Density-matrix bounds for H₂SiOH⁺ as it twists about Si–O, (6e, 5o)

The model geometry is planar Cs, with these bond lengths in Å: Si–O 1.58; O–H1 0.97; Si–H2 1.47; Si–H3 1.47. Angles: H2–Si–O 113°, H3–Si–O 121°, H1–O–Si 134°. Dihedral: H2–Si–O–H1 180°. From there the two halves turn rigidly about Si–O, until the dihedral H1–O–Si–H2 is θ = 180°, 160°, 140°, 125°, 110°, 100° and 90°. At each point H is the Coulomb Hamiltonian of 6 electrons in the 5 natural orbitals of a singlet CASSCF/def2-SVP solution, with 9 inner orbitals kept full. This finite model is defined by its integrals in double precision, and its lower bounds say nothing about the continuum.

Orbitals at 180° (main atomic weights; outer means beyond the valence shells):
1: σ(Si–O, O–H1); O 2s 66%, O 2p 12%
2: σ(Si–O); O 2p 74%, Si 3p 13%
3: O 2pπ
4: partly outer O p
5: σ*(Si–O); Si 3p 29%, Si 3s 18%, O 2p 10%, non-valence 32%

E(θ) is H's lowest singlet eigenvalue, in millihartree (mEh) from −365.125 hartree. The correlation energy will mean its depth below the restricted Hartree–Fock solution of H that is reached from Φ, the closed-shell determinant of these orbitals with most weight in that state. How do the lower bounds hold up along this path, and do MP2 or coupled cluster fall below them?

Energy bounds are rounded outwards (lower ones down, upper ones up), and MP2, CCSD and CCSD(T) energies towards E. The bounds' gaps, and the percentages that follow, come from the printed numbers.

⟨H⟩ is linear in the one- and two-electron density matrices (the moments), so its minimum under conditions that every state obeys is a lower bound, here certified in interval arithmetic. The minimizing moments are called the optimum. With annihilators a, occupations n = a†a and their total N, ⟨B†B⟩ ≥ 0 for any linear combination B of monomials aa (D), a†a† (Q) or a†a (G). For aaa (T1) or a†aa (T2), the three-electron terms cancel in ⟨B†B + BB†⟩ ≥ 0. The moments are spin-invariant, and obey the sum rules ⟨X(N − 6)⟩ = ⟨XS_z⟩ = 0 for X = 1 or a†a.

Full CI gives the trial state Ψ, which is numerically exact, so the gaps below are the lower bounds' own slack.
θ | natural occupations | weight of Φ | correlation energy | E ≤
180° | 2.00 1.98 1.97 0.03 0.02 | 0.98 | 53.6 | −54.166
160° | 2.00 1.98 1.97 0.03 0.02 | 0.98 | 53.3 | −52.872
140° | 2.00 1.98 1.98 0.02 0.02 | 0.98 | 52.5 | −49.441
125° | 2.00 1.98 1.98 0.02 0.02 | 0.98 | 51.6 | −46.198
110° | 2.00 1.98 1.98 0.02 0.02 | 0.98 | 50.6 | −43.165
100° | 2.00 1.98 1.98 0.02 0.02 | 0.98 | 49.9 | −41.612
90° | 2.00 1.98 1.98 0.02 0.02 | 0.98 | 49.2 | −40.632

Lower bounds, with each gap as a share of the correlation energy:
θ | DQ | DQG | DQG+T1 | DQG+T1+T2
180° | −176.5 (228%) | −55.240 (2.0%) | −54.749 (1.1%) | −54.269 (0.19%)
160° | −174.5 (228%) | −53.930 (2.0%) | −53.447 (1.1%) | −52.974 (0.19%)
140° | −169.1 (228%) | −50.452 (1.9%) | −49.995 (1.1%) | −49.542 (0.19%)
125° | −163.6 (228%) | −47.156 (1.9%) | −46.730 (1.0%) | −46.296 (0.19%)
110° | −158.0 (227%) | −44.063 (1.8%) | −43.674 (1.0%) | −43.258 (0.18%)
100° | −154.7 (227%) | −42.470 (1.7%) | −42.107 (0.99%) | −41.701 (0.18%)
90° | −152.3 (227%) | −41.455 (1.7%) | −41.119 (0.99%) | −40.715 (0.17%)
mean seconds | 0.03 | 0.06 | 0.09 | 0.4

Next is the DQG optimum, uncertified. An eigenvalue is the least value of a condition's mean square over B with coefficients of norm 1 (– if above −10⁻⁵).
θ | DQG gap | largest difference from Ψ's occupations | T1 eigenvalue | T2 eigenvalue | gap closed by T1
180° | 1.074 | 0.0011 | −0.00052 | −0.00087 | 46%
160° | 1.058 | 0.0011 | −0.00052 | −0.00086 | 46%
140° | 1.011 | 0.0011 | −0.00051 | −0.00083 | 45%
125° | 0.958 | 0.0010 | −0.00050 | −0.00081 | 44%
110° | 0.898 | 0.0009 | −0.00049 | −0.00080 | 43%
100° | 0.858 | 0.0009 | −0.00048 | −0.00078 | 42%
90° | 0.823 | 0.0008 | −0.00044 | −0.00072 | 41%

At 180°, where the DQG gap is largest in mEh, Ψ has the leading weights |22200⟩ 0.976, |21111⟩ 0.010, |22020⟩ 0.0075 (digits are occupations of that point's natural orbitals, in order). The DQG optimum violates T2, for example on orbitals 2 [σ(Si–O)], 3 [O 2pπ], 4 [partly outer O p] and 5 [σ*(Si–O)]. Take B₁ = a†₄↓a₅↑a₄↑ and B₂ = a†₂↓a₄↑a₃↑ (braces are anticommutators).
rounded mean of | Ψ | DQG
{B₁†, B₁} = n₄↑(1−n₄↓)n₅↑ + (1−n₄↑)n₄↓(1−n₅↑) = n₄↓ − n₄↑n₄↓ + n₄↑n₅↑ − n₄↓n₅↑ | 0.00327 | 0.00307
{B₂†, B₂} = (1−n₂↓)n₃↑n₄↑ + n₂↓(1−n₃↑)(1−n₄↑) | 0.00034 | 0.00003
{B₁†, B₂} = −[n₄↑ + (1−n₄↑)]a†₂↓a†₅↑a₄↓a₃↑ = −a†₂↓a†₅↑a₄↓a₃↑ | 0.00095 | 0.00102
In the last column the cross term's size exceeds the Cauchy–Schwarz limit √(0.00307×0.00003) = 0.00030. For B = B₁ − 2B₂, ⟨B†B + BB†⟩ = 0.00307 + 4×0.00003 − 4×0.00102 = −0.00089, against 0.00083 in Ψ. Alone, this 2×2 block gives E ≥ −55.213, closing 2.5% of the gap.

That optimum also violates T1, for example on orbitals 2 [σ(Si–O)], 3 [O 2pπ], 4 [partly outer O p] and 5 [σ*(Si–O)]. Take B₁ = a₅↓a₃↑a₂↑ and B₂ = a₄↑a₃↓a₃↑.
rounded mean of | Ψ | DQG
{B₁†, B₁} = n₂↑n₃↑n₅↓ + (1−n₂↑)(1−n₃↑)(1−n₅↓) = 1 − n₂↑ − n₃↑ − n₅↓ + n₂↑n₃↑ + n₂↑n₅↓ + n₃↑n₅↓ | 0.00332 | 0.00322
{B₂†, B₂} = n₃↑n₃↓n₄↑ + (1−n₃↑)(1−n₃↓)(1−n₄↑) | 0.00041 | 0.00001
{B₁†, B₂} = −[n₃↑ + (1−n₃↑)]a†₂↑a†₅↓a₄↑a₃↓ = −a†₂↑a†₅↓a₄↑a₃↓ | 0.00095 | 0.00102
In the last column the cross term's size exceeds the Cauchy–Schwarz limit √(0.00322×0.00001) = 0.00018. For B = B₁ − 3B₂, ⟨B†B + BB†⟩ = 0.00322 + 9×0.00001 − 6×0.00102 = −0.00281, against 0.00131 in Ψ. Alone, this 2×2 block gives E ≥ −55.214, closing 2.4% of the gap.

At 90°, Ψ has the leading weights |22200⟩ 0.980, |21111⟩ 0.0083, |22020⟩ 0.0067. The DQG optimum violates T2, for example on orbitals 2, 3 [on O] and 4, 5 [partly outer O p]. Take B₁ = a†₃↓a₄↑a₂↑ and B₂ = a†₃↓a₅↑a₃↑.
rounded mean of | Ψ | DQG
{B₁†, B₁} = n₂↑(1−n₃↓)n₄↑ + (1−n₂↑)n₃↓(1−n₄↑) = n₃↓ − n₂↑n₃↓ + n₂↑n₄↑ − n₃↓n₄↑ | 0.01145 | 0.01215
{B₂†, B₂} = n₃↑(1−n₃↓)n₅↑ + (1−n₃↑)n₃↓(1−n₅↑) | 0.00510 | 0.00507
{B₁†, B₂} = [(1−n₃↓) + n₃↓]a†₂↑a†₄↑a₅↑a₃↑ = a†₂↑a†₄↑a₅↑a₃↑ | −0.00758 | −0.00798
In the last column the cross term's size exceeds the Cauchy–Schwarz limit √(0.01215×0.00507) = 0.00785. For B = 2B₁ + 3B₂, ⟨B†B + BB†⟩ = 4×0.01215 + 9×0.00507 − 12×0.00798 = −0.00153, against 0.00074 in Ψ. Alone, this 2×2 block, the better of two tried, gives E ≥ −41.441, closing 1.7% of the gap.

MP2, CCSD (iterated from the CISD amplitudes) and CCSD(T) are floating-point values for the same H, on the restricted Hartree–Fock solution that Φ relaxes to.
θ | HOMO–LUMO gap (hartree) | MP2 | CCSD | CCSD(T)
180° | 1.17 | −45.9 | −53.91 | −54.041
160° | 1.18 | −44.7 | −52.62 | −52.749
140° | 1.21 | −41.4 | −49.20 | −49.324
125° | 1.23 | −38.3 | −45.97 | −46.088
110° | 1.26 | −35.5 | −42.96 | −43.062
100° | 1.27 | −34.1 | −41.420 | −41.514
90° | 1.27 | −33.2 | −40.442 | −40.538
All the values shown lie above the upper bounds, and so above E.

One point's lower bound and another's upper bound enclose E(90°) − E(180°), which the trial energies put at 13.534.
conditions | at least | at most | width over that
DQG | −41.455 − (−54.166) = 12.711 | −40.632 − (−55.240) = 14.608 | 14%
DQG+T1 | −41.119 − (−54.166) = 13.047 | −40.632 − (−54.749) = 14.117 | 7.9%
DQG+T1+T2 | −40.715 − (−54.166) = 13.451 | −40.632 − (−54.269) = 13.637 | 1.4%
DQG proves that 180° is the lowest of these points in this orbital space, whereas DQ cannot rule out 160°, 140°, 125°, 110°, 100° or 90°.